Five protons and six neutrons in the 0f7/2 shell with pairing and a quadrupole force: bounds on the lowest I = 1/2, T = 1/2 level

Five protons and six neutrons occupy one j = 7/2 orbit, a finite basis of 16 states, as in the simplest model of ⁵¹Mn on a ⁴⁰Ca core. In MeV,
H = −2 n₀ − 0.81 n₁ − 0.47 n₂ − 0.05 n₃ + 0.33 n₄ + 0.52 n₅ + 0.33 n₆ − 0.47 n₇,
where n_J counts the pairs of angular momentum J = 0, …, 7 (isospin 1 for even J, 0 for odd). The pair energies are those of a quadrupole–quadrupole attraction, rounded, with a further 1 MeV of attraction for J = 0. Bound E, the lowest of the three levels with total spin I = 1/2 and isospin T = 1/2.

Bounds are rounded outwards (lower ones down, upper ones up), and the certificate's collected terms down. Gaps and percentages come from the printed numbers.

⟨H⟩ depends only on the mean n_J ≥ 0, so minimizing it under any conditions that every state obeys bounds E from below. There are 11·10/2 = 55 pairs, so E ≥ 55·(−2) = −110. Written as a sum over pairs, T² fixes Y = n₀ + n₂ + n₄ + n₆ at T(T + 1)/2 + 3·11·9/8 = 75/2. Likewise I² fixes X = 2 n₁ + 6 n₂ + 12 n₃ + 20 n₄ + 30 n₅ + 42 n₆ + 56 n₇ at I(I + 1) + 11·9·j(j + 1) = 3/4 + 6237/4 = 1560. These sum rules give −51.05, at n₀ = 995/42, n₆ = 290/21 and n₇ = 35/2.

The square of the rank-k multipole operator (k = 2, …, 7) can't be negative. Recoupled into pairs, it is G_k = 11 + 2 Σ R_k(J) n_J ≥ 0, with R_k(J) = −8(−1)^J{7/2 7/2 J; 7/2 7/2 k} (a 6j symbol). The isovector one (k ≥ 1) is G′_k = 33 + 2 (Σ_(J even) − 3 Σ_(J odd)) R_k(J) n_J ≥ 0. The five holes form pairs too. In a channel of w = 2J + 1 (singlet) or 3(2J + 1) (triplet) states, reordering the operators counts h_J = n_J + w(1 − 2·11/16) ≥ 0 of them, so n₀ ≥ 9/8, n₁ ≥ 9/8, n₂ ≥ 45/8, n₃ ≥ 21/8, n₄ ≥ 81/8, n₅ ≥ 33/8, n₆ ≥ 117/8 and n₇ ≥ 45/8. The SO(5) quasi-spin Casimir gives n₀ = [(11 − v)(11 − v)/4 + t(t + 1) − 3/4]/8 at seniority v and reduced isospin t. State counting allows (v, t) = (3, 1/2) and (5, 1/2), with n₀ = 2 and 9/8, so n₀ ≤ 2.

Of these 22 inequalities the minimum violates 14. Each step imposes the violated one that raises the bound most. Only the closest runners-up are named, and bounds come from the unrounded minima.
1. Imposing n₀ ≤ 2 gives E ≥ −20.76, at n₀ = 2, n₂ = 911/36, n₆ = 367/36 and n₇ = 35/2. In its place, G₇ (which was −36) would give −27.57, G₃ (which was −43) would give −29.21 and G′₃ (which was −51) would give −29.38.
2. Imposing n₅ ≥ 33/8 gives E ≥ −14.29, at n₀ = 2, n₂ ≈ 22.33, n₅ = 33/8, n₆ ≈ 13.17 and n₇ = 107/8. In its place, G′₁ (which was −87) would give −15.31, n₄ ≥ 81/8 would give −15.81 and G₇ (which was −17) would give −15.90.
3. Imposing n₄ ≥ 81/8 gives E ≥ −9.34, at n₀ = 2, n₂ = 581/36, n₄ = 81/8, n₅ = 33/8, n₆ = 665/72 and n₇ = 107/8. In its place, G₇ (which was −14) would give −10.28.
4. G′₁ = 33 − (126 n₀ − 354 n₁ + 102 n₂ − 234 n₃ + 46 n₄ − 18 n₅ − 42 n₆ + 294 n₇)/63 is −59.6 there. Imposing G′₁ ≥ 0 gives E ≥ −5.60, at n₀ = 2, n₁ ≈ 4.35, n₂ ≈ 9.62, n₄ = 81/8, n₅ = 33/8, n₆ ≈ 15.76 and n₇ ≈ 9.03. In its place, n₃ ≥ 21/8 would give −5.67.
5. Imposing n₃ ≥ 21/8 gives E ≥ −3.78, at n₀ = 2, n₁ ≈ 2.21, n₂ ≈ 9.62, n₃ = 21/8, n₄ = 81/8, n₅ = 33/8, n₆ ≈ 15.76 and n₇ ≈ 8.54. In its place, G₃ (which was −3.0) would give −4.52.
Now all 22 hold. For a certificate, subtract the conditions with rounded multipliers, collect terms, and give all 55 pairs the lowest coefficient:
H ≥ H − 1.3967 (2 − n₀) − 1.1537 h₅ − 0.48889 h₄ − 0.062708 G′₁ − 0.69704 h₃ − 0.72093 (Y − 75/2) − 0.018241 (X − 1560)
≥ 62.1668 − 1.1989 n₀ − 1.1989 n₁ − 1.1989 n₂ − 1.1989 n₃ − 1.1989 n₄ − 1.1989 n₅ − 1.1989 n₆ − 1.1989 n₇
≥ 62.1668 − 55·1.1989 ≥ −3.78.
Leaving out one group at a time, the linear program falls to −6.25 without the hole pairs, to −5.43 without seniority and to −4.13 without the G′_k, and can spare the even-rank G_k or the odd-rank G_k.

Trial states in this sector bound E from above. One of greatest G₂, with n_J ≈ 1.53, 1.69, 7.36, 3.84, 13.17, 4.45, 15.44, 7.52, gives E ≤ 0.14. The best I = 1/2, T = 1/2 vector in 133 determinants (0.2 s), with n_J ≈ 1.73, 1.67, 7.01, 4.06, 13.01, 4.43, 15.75, 7.35, gives E ≤ 0.04. The best vector's excess of 3.82 MeV over −3.78 comes from the certificate's terms (multiplier times value in the unrounded state), led by 0.48889·2.89 for h₄ (37%), 0.69704·1.43 for h₃ (26%), 0.062708·10.6 for G′₁ (17%), 1.3967·0.270 for (2 − n₀) (10%) and 1.1537·0.300 for h₅ (9%). The other 1% is rounding.

For O of the form a†a†a† (T1) or a†a†a (T2), the three-body terms of O†O + OO† ≥ 0 cancel, which leaves 37 matrix conditions on the n_J, of size ≤ 8. Step 5 violates nine, above all T2 at rank 9/2 and isospin 1/2. That one implies −28 n₀ + 88 n₁ − 43 n₂ + 159 n₃ − 12 n₄ + 54 n₅ + 16 n₆ − 67 n₇ ≥ 0, where step 5 has −77, and this cut alone gives −3.50. With all 37, a minimum (uncertified) has n_J ≈ 2.00, 2.10, 9.20, 3.03, 10.27, 4.13, 16.03, 8.24.
conditions | E ≥ | gap | time
sum rules | −51.05 | 2747% | <1 ms
linear program | −3.78 | 205% | 3 ms
+ T1 | −3.78 | 205% | 30 ms
+ T2 | −3.23 | 176% | 70 ms
Gaps to the upper bound are shares of the 1.86 MeV of binding below 1.90, the mean energy of all T = 1/2 states. So −3.23 ≤ E ≤ 0.04 MeV, with the lower bound from the T2 row, whose own certificate isn't printed.

Adding ⟨H⟩ ≤ 0.04 and extremizing each n_J encloses its mean in the true lowest state.
J | linear program | + T1, T2
0 | 1.12 to 2.00 | 1.12 to 2.00
1 | 1.12 to 3.73 | 1.12 to 3.18
2 | 5.62 to 10.65 | 6.08 to 10.21
3 | 2.62 to 6.02 | 2.62 to 5.50
4 | 10.12 to 15.21 | 10.12 to 14.40
5 | 4.12 to 7.15 | 4.12 to 6.58
6 | 14.62 to 18.96 | 14.62 to 18.05
7 | 5.88 to 8.55 | 6.20 to 8.26